Temple's inequality by Wick ordering in two dimensions

(a) A particle in two dimensions has H = −∇² + V with V = x⁴/5 + x²y²/10 + y² (ħ²/2m = 1). E₀ is its lowest energy. Enclose E₀ from the mean and variance of H in a Gaussian.
(b) As in (a), with V = x⁴/5 + x²y²/10 + 4x² + y².

Bounds are rounded outwards (lower ones down, upper ones up). Gaps and percentages come from the rounded numbers as printed.

(a) The ground state is unchanged by every reversal of coordinates that keeps V; let E₁ be the next such level. With V₀ = x² + y²,
  V − V₀ = (1/5)(x² − 5/2)² + x²y²/10 − 5/4
V₀'s first such excited state is the one that grows as x² times its Gaussian, at 1 + 1 + 2 + 2 = 6, so E₁ ≥ 6 − 5/4 = 19/4 = ρ. If E₁ ≥ ρ, then (H − E₀)(H − ρ) ≥ 0, so a state of mean energy η < ρ and variance σ² gives Temple's bounds η − σ²/(ρ − η) ≤ E₀ ≤ η.

If a Gaussian φ² gives x the variance α, the Wick powers :x²: = x² − α, :x³: = x³ − 3αx and :x⁴: = x⁴ − 6αx² + 3α² are orthogonal, with ⟨(:xⁿ:)²⟩ = n!αⁿ. Mixed powers are their products. In them, the constant term of Hφ/φ is η and the rest gives σ².

Take φ = e^(−x²/2 − y²/2), with variances (1/2, 1/2). Then
  Hφ/φ = x⁴/5 + x²y²/10 − x² + 2
    = (1/5):x⁴: + (1/10):x²y²: − (7/20):x²: + (1/20):y²: + 67/40
  σ² = (1/5)²(3/2) + (1/10)²(1/4) + (7/20)²(1/2) + (1/20)²(1/2) ≤ 0.125
with 49% of that from :x²:. So η = 67/40 and E₀ ≥ 67/40 − 0.125/(19/4 − 67/40) = 8041/4920 > 1.634.

So 1.634 ≤ E₀ ≤ 1.675, a gap of 2.5% of the zero-point energy. Numerically (uncertified) E₀ ≈ 1.6498. On the same scale the lower bound misses it by 0.96%, and the upper by 1.5%.

(b) With V₀ = 4x² + y²,
  V − V₀ = x⁴/5 + x²y²/10
V₀'s first such excited state is the one that grows as y² times its Gaussian, at 2 + 1 + 2 + 2 = 7, so E₁ ≥ 7 = ρ.

Take φ = e^(−x² − y²/2), with variances (1/4, 1/2). Then
  Hφ/φ = x⁴/5 + x²y²/10 + 3
    = (1/5):x⁴: + (1/10):x²y²: + (7/20):x²: + (1/40):y²: + 61/20
  σ² = (1/5)²(3/32) + (1/10)²(1/16) + (7/20)²(1/8) + (1/40)²(1/2) ≤ 0.02
with 77% of that from :x²:. So η = 61/20 and E₀ ≥ 61/20 − 0.02/(7 − 61/20) = 4811/1580 > 3.0449.

So 3.0449 ≤ E₀ ≤ 3.0500, a gap of 0.17% of the zero-point energy. Numerically (uncertified) E₀ ≈ 3.04793. On the same scale the lower bound misses it by 0.099%, and the upper by 0.068%.